Two strictly correlated electrons in a Gaussian cloud

In continuous three-dimensional space, two electrons have a density ρ ∝ exp(−r²). Pairs at distance d repel with w = exp(−d/2)/d. V is the least mean repulsion of any plan, a joint distribution of the two positions with density ρ.

Bounds on the repulsion are rounded outwards (lower ones down, upper ones up). Gaps come from the printed numbers.

The distance is at most r₁ + r₂, with equality on opposite sides of the centre. Its mean is therefore at most ∫rρ ≈ 2.256, and as w is falling and convex, V ≥ w(∫rρ) ≥ 0.143. Convexity also makes it best to match small radii with large ones, since swapping partners brings two distances closer together whenever one pair has both larger radii. With N(r) the mean number within r, the optimal plan has N(r₁) = t and N(r₂) = 2 − t, for t uniform in (0, 1). The two radii meet at r = 1.09.

To bound its energy, cut t into K equal slices. Since w is convex, a pair's mean repulsion in a slice is at least w at its mean distance (Jensen), and at most the chord of w there, drawn across all distances that the positions' ranges allow (w at the least, if they are unbounded). For K = 5, with the chords from unrounded radii:
t | inner radius | outer radius | mean distance | repulsion ≥ | ≤
0 to 0.2 | 0 to 0.541 | 1.77 to ∞ | 0.3974 + 2.044 | 0.120 | 0.234
0.2 to 0.4 | 0.541 to 0.709 | 1.52 to 1.77 | 0.6293 + 1.635 | 0.142 | 0.146
0.4 to 0.6 | 0.709 to 0.844 | 1.35 to 1.52 | 0.7779 + 1.435 | 0.149 | 0.152
0.6 to 0.8 | 0.844 to 0.967 | 1.21 to 1.35 | 0.906 + 1.28 | 0.153 | 0.155
0.8 to 1 | 0.967 to 1.09 | 1.09 to 1.21 | 1.03 + 1.15 | 0.154 | 0.157

Averaging over the slices, with the last upper bound standing for V in gap/V:
K | V ≥ | V ≤ | gap/V | time
1 | 0.143 | 0.534 | 271% | <0.01 s
2 | 0.143 | 0.252 | 76% | <0.01 s
5 | 0.1436 | 0.1688 | 17% | <0.01 s
20 | 0.14424 | 0.14722 | 2.1% | 0.02 s
100 | 0.14428 | 0.14459 | 0.21% | 0.09 s
500 | 0.144290 | 0.144325 | 0.024% | 0.5 s

The dual certificate is the Kantorovich potential u, with u′(r) = w′(r + f), where f is the partner's radius, and u(∞) = 0. Then u(r₁) + u(r₂) − w(d) is greatest on the plan, where it equals 0.408, so V = ∫ρu − 0.408. Uncertified values:
r | N(r) | f | w(r + f) | u(r) | u(f)
0.19 | 0.010 | 2.53 | 0.094 | 0.397 | 0.105
0.33 | 0.051 | 2.16 | 0.116 | 0.383 | 0.140
0.49 | 0.154 | 1.85 | 0.133 | 0.365 | 0.175
0.63 | 0.298 | 1.63 | 0.143 | 0.347 | 0.203
0.74 | 0.444 | 1.48 | 0.148 | 0.332 | 0.224
0.84 | 0.594 | 1.358 | 0.152 | 0.318 | 0.241
0.94 | 0.756 | 1.24 | 0.154 | 0.303 | 0.258
1 | 0.855 | 1.178 | 0.155 | 0.294 | 0.268
1.1 | 1.020 | 1.075 | 0.155 | 0.279 | 0.283
1.3 | 1.327 | 0.890 | 0.153 | 0.250 | 0.311
1.5 | 1.575 | 0.7266 | 0.148 | 0.221 | 0.334
1.9 | 1.870 | 0.462 | 0.130 | 0.169 | 0.369